Weighted clusters for the SU(4) Heisenberg model on the J₁–J₂ face-centred cubic lattice, J = (1, 0.5)

SU(4) spins, each with four colours, sit on the infinite J₁–J₂ face-centred cubic lattice. Its 3D cell has one site (A), and A(1,0,0) is A shifted by (1,0,0) cells. Each cell's nine bonds form two symmetry classes:
class 1, J₁ = 1: A–A(1,0,0), A–A(0,1,0), A–A(0,0,1), A–A(1,−1,0), A–A(1,0,1), A–A(0,1,1) (first neighbours, making a connected net)
class 2, J₂ = 0.5: A–A(1,1,1), A–A(1,−1,1), A–A(1,−1,−1) (second neighbours, making separate nets)
H = Σ J Pᵢⱼ counts each bond once. Pᵢⱼ swaps two sites' colours. Bound the ground-state energy per site, e.

Bounds are rounded outwards (lower ones down, upper ones up), and a tiny safety margin can shift even round values. Gaps and percentages come from the printed numbers.

Let p₁, p₂ be the means of ⟨P⟩ over each class. Then e = 6p₁ + 1.5 p₂. The contents of Young diagrams with at most four rows show 12p₁ ≥ −3 on a twelve-arm star and 12p₁ + 6p₂ ≥ −3 on an 18-arm star. Multiplying by 0.25 and 0.25 and summing gives e ≥ −1.5000.

Any state bounds e from above. These repeat a unit along the given cell vectors, perhaps with commuting or disjoint gates on top, so that interval arithmetic can evaluate them on the infinite lattice.
optimized unit | repeated by | e ≤
six unentangled spins | (2,−1,0) (1,0,2) (1,−2,0) | 0.75 + 10⁻⁶
one 8-site cluster | (2,0,0) (1,0,2) (1,−2,0) | 0.0542
one 8-site cluster joined by four 2-site gates | (2,0,0) (1,0,2) (1,−2,0) | 0.0542

For Anderson's cluster bound, spread one cell's total couplings, 6 for p₁ and 1.5 for p₂, over the matching terms in a cluster, to make an operator W. Averaged over its symmetry copies, ⟨W⟩ = e in the ground state, so e ≥ λ for its lowest eigenvalue λ. The weights can be tuned, and other terms added with weights that cancel over equivalent places, since neither changes that average. These are five of 38 clusters tried with tuned weights, each the best trade-off of bound and simplicity in its size range, except IV, picked as a weaker contrast:
I, a 5-site simplex: A, A(1,0,0), A(0,0,−1), A(1,−1,0), A(0,−1,−1)
II, a 6-site simplex: A, A(1,0,0), A(0,0,−1), A(1,−1,0), A(0,−1,−1), A(1,−1,−1)
III, a tetrahedron with four of its 38 neighbours: A, A(1,0,0), A(0,−1,−1), A(1,−1,−1), A(0,0,−1), A(1,−1,0), A(−1,−1,−1), A(0,−2,−2)
IV, a class-2 square with four of its 49 neighbours: A, A(1,1,1), A(2,0,0), A(1,−1,−1), A(0,1,1), A(0,−1,−1), A(2,1,1), A(2,−1,−1)
V, a tetrahedron with six of its 36 neighbours: A, A(1,0,0), A(0,0,−1), A(0,−1,−1), A(1,−1,0), A(1,−1,−1), A(0,1,0), A(−1,0,−1), A(0,0,1), A(0,0,−2)

The table has certified lower bounds on e, with the number of free weights in brackets. The gap is from a row's best bound to the best trial state's energy, relative to 1.8208, that state's depth below the infinite-temperature energy 1.875.
cluster | sites | bonds by class | equal weights | tuned weights | added pair terms | added three-site terms | gap | seconds
I | 5 | 8+2 | −3.7501 | −3.7501 (1) | none free | −3.7501 (2) | 209% | 0.2
II | 6 | 12+3 | −2.5001 | none free | none free | none free | 140% | 0.1
III | 8 | 14+6 | −3.6086 | −2.4853 (9) | none free | −2.3771 (22) | 134% | 1
IV | 8 | 8+4 | −5.9004 | none free | −4.9796 (1) | −4.9760 (2) | 276% | 0.6
V | 10 | 20+6 | −2.9319 | −2.2699 (10) | −2.2313 (13) | not run | 126% | 8
On V, tuned weights close 22% of the gap from −2.9319 and added pair terms 1.3%. The 6 sites of II beat the 8 of IV by 2.4759.

Number the sites of V from 1 to 10. Each row's terms share its weight evenly.
for | terms | equal weight | mean in a ground state of that W | tuned weight
p₁ | 1–2, 1–4, 2–3, 3–4 | 1.2 | 0.206 | 1.705
p₁ | 1–3 | 0.3 | −0.705 | 0.578
p₁ | 1–5, 3–6 | 0.6 | 0.047 | 0.858
p₁ | 1–7, 1–8, 3–7, 3–8 | 1.2 | −0.840 | 0.899
p₁ | 1–9, 3–10 | 0.6 | −0.324 | 0.389
p₁ | 2–5, 2–6, 4–5, 4–6 | 1.2 | −0.853 | 1.114
p₁ | 2–7, 4–8 | 0.6 | −0.228 | 0.199
p₁ | 5–6 | 0.3 | −0.755 | 0.258
p₂ | 1–6, 3–5 | 0.5 | 0.292 | 0.953
p₂ | 2–4 | 0.25 | −0.819 | 0.3
p₂ | 5–9, 6–10 | 0.5 | −0.287 | 0.222
p₂ | 7–8 | 0.25 | −0.819 | 0.025
Equal weights let p₁ be −0.853 on 2–5 but 0.206 on the equivalent 1–2. Tuning gives these two terms the weights 0.28 and 0.43, and both means become −0.279 in a mixture of the tuned W's lowest states. For the Young diagrams [4,2,2,2], [3,3,2,2], [4,3,2,1], [3,3,3,1], [4,4,1,1], W's lowest levels are −2.2703, −2.2700, −2.1807, −2.1777, −2.1629, and no other sector goes below the least of them. With these rounded weights, interval Cholesky factorization proves W ≥ −2.2704, so e ≥ −2.2704. The table's −2.2699 comes from a separate certificate, with the weights tuned to seven decimals.

That optimum still tells apart operators that the lattice makes equivalent. Added terms equalize the set below.
added terms | mean beforehand | weight
P on 2–8, 4–7 | 0.501 | 0.103
P on 2–9, 2–10, 4–9, 4–10 | 0.040 | −0.179
P on 5–7, 5–8, 6–7, 6–8 | 0.268 | 0.164
P on 7–9, 7–10, 8–9, 8–10 | 0.022 | −0.088
The twelve earlier weights are now 1.668, 0.65, 0.847, 1.045, 0.488, 0.924, 0.156, 0.222, 0.944, 0.211, 0.307, 0.038. With this rounding, W ≥ −2.2318, so e ≥ −2.2318, a gain of 0.0386. The table's −2.2313 comes from a separate certificate, with the weights tuned to seven decimals.

No cluster here improves on the −1.5000 worked out above. So −1.5000 ≤ e ≤ 0.0542, which is 0.6958 to 2.2500 below the unentangled state's 0.75.
uncertified mean | optimum of cluster V | best trial state | difference × coefficient in e
p₁ | −0.2664 | −0.0457 | 1.3242
p₂ | −0.4219 | 0.2189 | 0.9612
The last column adds up to 2.2854, which differs from cluster V's gap of 2.2855 owing to rounding.

Retuning cluster III, without added terms, at other values of J₂ gives these bounds, beside its uncertified means:
J₂ | e ≥ | p₁ | p₂
−0.1 | −2.9749 | −0.47 | 0.50
0.1 | −2.7004 | −0.47 | 0.39
0.3 | −2.5238 | −0.45 | 0.19
0.7 | −2.7563 | −0.22 | −0.69
0.9 | −3.1688 | −0.22 | −0.69
1.3 | −3.9938 | −0.22 | −0.69